Charge transfer with three strictly correlated electrons on 5 sites of a simple cubic lattice

A finite lattice model has three electrons, at most one per site. The sites are A (0,0,0), B (0,1,0), C (3,1,0), D (3,0,1), E (3,1,1). The softened Coulomb pair energy 120/√(r² + 1) is rounded to w = 85, 69, 38, 36, 35 at squared distances r² = 1, 2, 9, 10, 11. For 0 ≤ x ≤ 0.9 the mean occupations are ρ = A 0.1 + x, B 0.3, C 0.8, D 0.8, E 1 − x. A plan is a mixture of configurations (lists of occupied sites) with these means, and V(x) is the least mean repulsion of any plan.

The pair energies are
   B  C  D  E
A 85 36 36 35
B    38 35 36
C       69 85
D          85

Lower bounds. For a potential u on the sites, let c be the least of repulsion minus summed u over the 10 configurations. Averaging over a plan gives V(x) ≥ c + Σ u_i ρ_i(x), a line of slope u_A − u_E. Each u below is optimal at the stated x, and a configuration that attains c is in brackets.
1. At x = 0, u = (0, 3, 86, 83, 100) has c = 156 − 186 = −30 (ACE) and Σuρ = 236.1 − 100x, so V ≥ 206.1 − 100x.
2. At x = 0.9, u = (17, 18, 3, 0, 0) has c = 159 − 38 = 121 (ABC) and Σuρ = 9.5 + 17x, so V ≥ 130.5 + 17x.
3. Lines 1 and 2 cross at x ≈ 0.65, where u = (0, 1, 1, 0, 15) has c = 156 − 16 = 140 (ABE) and Σuρ = 16.1 − 15x, so V ≥ 156.1 − 15x.
4. Lines 1 and 3 cross at x ≈ 0.59, where u = (0, 1, 84, 83, 98) has c = 141 − 167 = −26 (ACD) and Σuρ = 231.9 − 98x, so V ≥ 205.9 − 98x.

Upper bounds. At both ends, and wherever the highest line changes, a plan attains it:
x = 0: 0.6 CDE + 0.2 BDE + 0.1 ACE + 0.1 BCE costs 0.6·239 + 0.2·156 + 0.1·156 + 0.1·159 = 206.1.
Lines 1 and 4, x = 0.2/2 = 0.1: 0.5 CDE + 0.2 ACE + 0.2 BDE + 0.1 BCD costs 0.5·239 + 0.2·156 + 0.2·156 + 0.1·142 = 196.1.
Lines 4 and 3, x = 49.8/83 = 0.6: 0.5 ACD + 0.2 ACE + 0.2 BDE + 0.1 BCD costs 0.5·141 + 0.2·156 + 0.2·156 + 0.1·142 = 147.1.
Lines 3 and 2, x = 25.6/32 = 0.8: 0.7 ACD + 0.2 ABE + 0.1 BCD costs 0.7·141 + 0.2·156 + 0.1·142 = 144.1.
x = 0.9: 0.7 ACD + 0.1 ABC + 0.1 ABD + 0.1 ABE costs 0.7·141 + 0.1·159 + 0.1·156 + 0.1·156 = 145.8.
Mixing neighbouring plans attains it in between, so V is exact throughout. Its greatest sag below its end-to-end chord is 18.8, and relative to that the largest gap was 26% with 2 lines and 5.2% with 3.

At a kink two potentials are optimal, so their difference stops a combination of counts n from fluctuating:
x | slope | in every optimal plan
0.1 | −100 → −98 | n(AD) = 1
0.6 | −98 → −15 | n(AB) = 1
0.8 | −15 → 17 | 32n(E) + 17n(D) + 15n(C) = 32, and also n(CE) = 1
For any bias b between −98 and −15, V(x) − bx is least at x = 0.6.